Quantum Max Cut on a graph with 9 vertices and 17 edges

On 9 qubits, hᵢⱼ = (1 − SWAPᵢⱼ)/2 projects on a singlet. Bound the top eigenvalue λ of Σ hᵢⱼ over the 17 edges 1–2, 1–4, 1–9, 2–3, 2–5, 2–8, 3–4, 3–7, 4–5, 4–6, 5–6, 5–8, 6–7, 6–9, 7–8, 7–9, 8–9.

Bounds are rounded outwards (lower ones down, upper ones up). Percentages come from the printed bounds, and the share of λ that the matching achieves is rounded down.

Any state's score bounds λ from below. A maximum cut, {1,3,5,6,8} | {2,4,7,9}, misses 5–6, 5–8, 7–9, and scores 14/2 as a product state. Singlets on the matching 1–2, 3–7, 4–6, 5–8 leave 1/4 on the other edges, and score 4 + 13/4 = 7.25.

From above, a star of d edges has Σh ≤ (d+1)/2, so the positive parts of 2⟨h⟩ − 1 form a fractional matching. Its dual, yᵢ + yⱼ ≥ 1 with y = 1/2 on every vertex, gives λ ≤ (17 + 4.5)/2 = 10.75.

Squares of Hermitian operators are nonnegative, and expand by h² = h and {hᵢⱼ, hᵢₖ} = (hᵢⱼ + hᵢₖ − hⱼₖ)/2. Images are under the 4 symmetries generated by (1 3)(7 9) and (2 4)(6 8).
  (5 − 3(h₁₂ + h₁₄) − 2h₁₉)² = 25 − 13.5(h₁₂ + h₁₄) − 10h₁₉ − 4.5h₂₄ − 3(h₂₉ + h₄₉), weight 8, 2 images
  (9 − 3h₁₉ − 5(h₆₉ + h₈₉))² = 81 − 30h₁₉ − 45(h₆₉ + h₈₉) − 7.5(h₁₆ + h₁₈) − 12.5h₆₈, weight 1, 2 images
  (3 − 2(h₂₅ + h₂₈ + h₅₈))² = 9 − 6(h₂₅ + h₂₈ + h₅₈), weight 18, 2 images
  (3 − 2(h₆₇ + h₆₉ + h₇₉))² = 9 − 6(h₆₇ + h₆₉ + h₇₉), weight 10, 2 images
The weighted sum is ≥ 0, with constant 2×8×25 + 2×81 + 2×18×9 + 2×10×9 = 1066. Dropping non-edges, each coefficient of −h should reach 108:
  1–2, 1–4, 2–3, 3–4: 8×13.5 = 108
  1–9, 3–7: 8×10 + 30 = 110
  2–5, 4–5: 18×6 = 108
  2–8, 4–6: 18×6 = 108
  5–6, 5–8: 18×6 = 108
  6–7, 6–9, 7–8, 8–9: 45 + 10×6 = 105, short by 3 each
  7–9: 2×10×6 = 120
Since h ≤ 1, λ ≤ (1066 + 12)/108 < 9.9815.

Diagonalization certifies 9.05752 ≤ λ ≤ 9.05753. Measured from the lower end, the stars are 19% off and these squares 10%. At level k of a hierarchy, a semidefinite program finds the best sum of squares of degree-k polynomials in Paulis or swaps:
  Pauli level 1 (16 moments): λ ≤ 12.9948, 43% off
  swap level 1 (134 moments): λ ≤ 9.3593, 3.3% off
  Pauli level 2 (134 moments, 0.1 s): λ ≤ 9.2053, 1.6% off
  swap level 1 plus products of two edges (475 moments, 0.9 s): λ ≤ 9.05753, <0.001% off

Uncertified ⟨h⟩ at swap level 1 (in brackets, the top eigenstate), for one edge of each symmetry class: 0.65 (0.66) on 1–2, 0.63 (0.58) on 1–9, 0.45 (0.36) on 2–5, 0.49 (0.57) on 2–8, 0.48 (0.36) on 5–6, 0.63 (0.66) on 6–7, 0.13 (0.04) on 7–9. The relaxation puts 12.280 on the 36 pairs within {1…9}, where a total spin ≥ 1/2 allows (9 − 1)(9 + 3)/8 = 12. That constraint alone gives 9.2125, closing 49% of the gap.

Total spin 9/2 scores 0. For each lower total spin S, the top eigenvalue, and its bound from swap level 1 with ⟨hS²⟩ = S(S+1)⟨h⟩ imposed:
  S = 7/2, irrep [8,1], dimension 9 − 1 = 8: x/2 ≈ 3.281, where x² − 9x + 16 = 0; bound 3.329
  S = 5/2, irrep [7,2], dimension 36 − 9 = 27: 6.041; bound 6.151
  S = 3/2, irrep [6,3], dimension 84 − 36 = 48: x/2 ≈ 7.914, where x² − 26x + 161 = 0; bound 8.087
  S = 1/2, irrep [5,4], dimension 126 − 84 = 42: 9.058; bound 9.212
Only S = 1/2 has a bound reaching λ.

By the printed squares alone, the matching achieves 7.25/9.9815 ≥ 72.6% of λ.